Is there a gap in a qutrit chain with the moves 01 ↔ 02, 10 ↔ 20 and 21 ↔ 22?

Each site of an infinite chain has the states |0⟩, |1⟩, |2⟩, and H = Σhᵢ, where hᵢ acts on 2 consecutive sites as P₁ + P₂ + P₃ + P₄, with orthogonal projectors on
P₁: |01⟩ − 2|02⟩
P₂: 2|10⟩ − |20⟩
P₃: |21⟩ − 2|22⟩
P₄: the span of |11⟩, |12⟩
Bound Δ, the infimum of the positive spectrum over all finite defects and domain walls between zero-energy states.

All bounds are rounded outwards (lower ones down, upper ones up).

The moves conserve the count N(1) + N(2). Up to period 3, the repeating pattern on which no term acts is 0.

Upper bounds. H maps a finite defect in such patterns only to other shapes and positions of it, and any positive level among these is at least Δ. A search of hundreds of defects for low levels gave these examples:
- …000 11 000…, …000 21 000…, …000 12 000… and …000 22 000… form a closed class, which stays in place. On it 5H = [[10,−2,−2,0], [−2,9,0,−4], [−2,0,7,−2], [0,−4,−2,9]]. Here the lowest level is at most 0.6994, a root of 125x³ − 625x² + 895x − 363.
- …000 101 000…, …000 201 000…, …000 102 000… and …000 202 000… form a closed class, which stays in place. On it 5H = [[10,−4,−4,0], [−4,10,0,−4], [−4,0,10,−4], [0,−4,−4,10]]. Here the lowest level is 2/5.
- …000 1 000… and …000 2 000… form a closed class, which stays in place. On it 5H = [[5,−4], [−4,5]]. Here the lowest level is 1/5.

On 3 sites, h₁+h₂ splits the strings on which it acts into connected classes:
001 002 (and 1 more with this spectrum): [[1,−2], [−2,4]]/5, eigenvalues 0, 1
010 020 (and 1 more with this spectrum): [[5,−4], [−4,5]]/5, eigenvalues 1/5, 9/5
011 012 021 022 (and 1 more with this spectrum): [[6,0,−2,0], [0,6,0,−2], [−2,0,5,−2], [0,−2,−2,8]]/5, characteristic polynomial (x − 1)(x − 2)(5x² − 10x + 4), eigenvalues (5 − √5)/5, 1, (5 + √5)/5, 2
101 102 201 202: [[5,−2,−2,0], [−2,8,0,−2], [−2,0,2,−2], [0,−2,−2,5]]/5, eigenvalues 0, 1 (×2), 2
110 120 (and 1 more with this spectrum): [[9,−2], [−2,6]]/5, eigenvalues 1, 2
111 (and 1 more with this spectrum): 2

Lower bounds. Let εₘ be the least nonzero level of m consecutive terms with open ends. Terms more than 1 apart commute, so their products are ≥ 0, and ‖h‖ ≤ 1. Squaring the block and adding its translates, as Knabe did, then gives Δ ≥ (mεₘ − 1)/(m − 1). Gosset and Mozgunov's weights j(m + 1 − j) on the terms give (ε₇ − 1/12) at m = 7. A semidefinite program also finds a γ for which H² − γH splits into positive m-term pieces and positive distant products, so Δ ≥ γ.
m | largest matrix | εₘ ≥ | in the class of | Knabe | Gosset–Mozgunov | unknowns in the program | γ | seconds
2 | 4 | 1/5 | 010 | none | none | 5 | 0.199999 | 0.04
3 | 8 | 1/5 | 0010 | none | none | – | not run | 0.02
4 | 16 | 1/5 | 00010 | none | none | – | not run | 0.03
5 | 32 | 1/5 | 000010 | none | 1/16 | – | not run | 0.06
6 | 64 | 1/5 | 0000010 | 1/25 | 0.0962 | – | not run | 0.1
7 | 128 | 0.199999 | 00000010 | 0.0666 | 0.116 | – | not run | 0.4

A short certificate, checked exactly, is M = {h₁,h₂} + ΣᵢΣ_P aᵢ(P) Pᵢ ≥ 0, where h = ΣP:
projector | a₁, a₂ | 1 − Σa
P₁ | 4/5, 0 | 1/5
P₂ | 0, 4/5 | 1/5
P₃ | 3/2, −7/10 | 1/5
P₄ | 1/2, 3/10 | 1/5
The anticommutators have total weight 1 at distance 1, as in H², and farther terms commute and have products ≥ 0. So the translates of M add up to at most H² − (1/5)H, and Δ ≥ 1/5. On each class of connected states on which a term acts, M is
001 002 (and 1 more with this spectrum): [[0,0], [0,0]], eigenvalues 0 (×2)
010 020: [[36,−36], [−36,36]]/25, eigenvalues 0, 72/25
011 012 021 022: [[43,0,−40,8], [0,43,8,−52], [−40,8,41,−18], [8,−52,−18,68]]/50, characteristic polynomial (250x² − 375x + 8)(100x² − 240x + 7), eigenvalues 0.0216, (12 − √137)/10, 1.48, (12 + √137)/10
101 102 201 202: [[8,−16,−4,8], [−16,32,8,−16], [−4,8,2,−4], [8,−16,−4,8]]/25, eigenvalues 0 (×3), 2
110 120: [[137,−56], [−56,53]]/50, eigenvalues 1/2, 33/10
111 (and 1 more with this spectrum): 14/5
121 122: [[38,−26], [−26,77]]/50, eigenvalues 1/2, 9/5
210 220: [[79,−86], [−86,100]]/50, characteristic polynomial 1250x² − 4475x + 252, eigenvalues 0.0572, 3.52
211 212 221 222: [[50,0,−54,8], [0,50,8,−66], [−54,8,69,−18], [8,−66,−18,96]]/50, characteristic polynomial (5x² − 11x + 1)(50x² − 155x + 7), eigenvalues (31 − √905)/20, (11 − √101)/10, (11 + √101)/10, (31 + √905)/20

The certificate meets the last defect's level, so Δ = 1/5 exactly.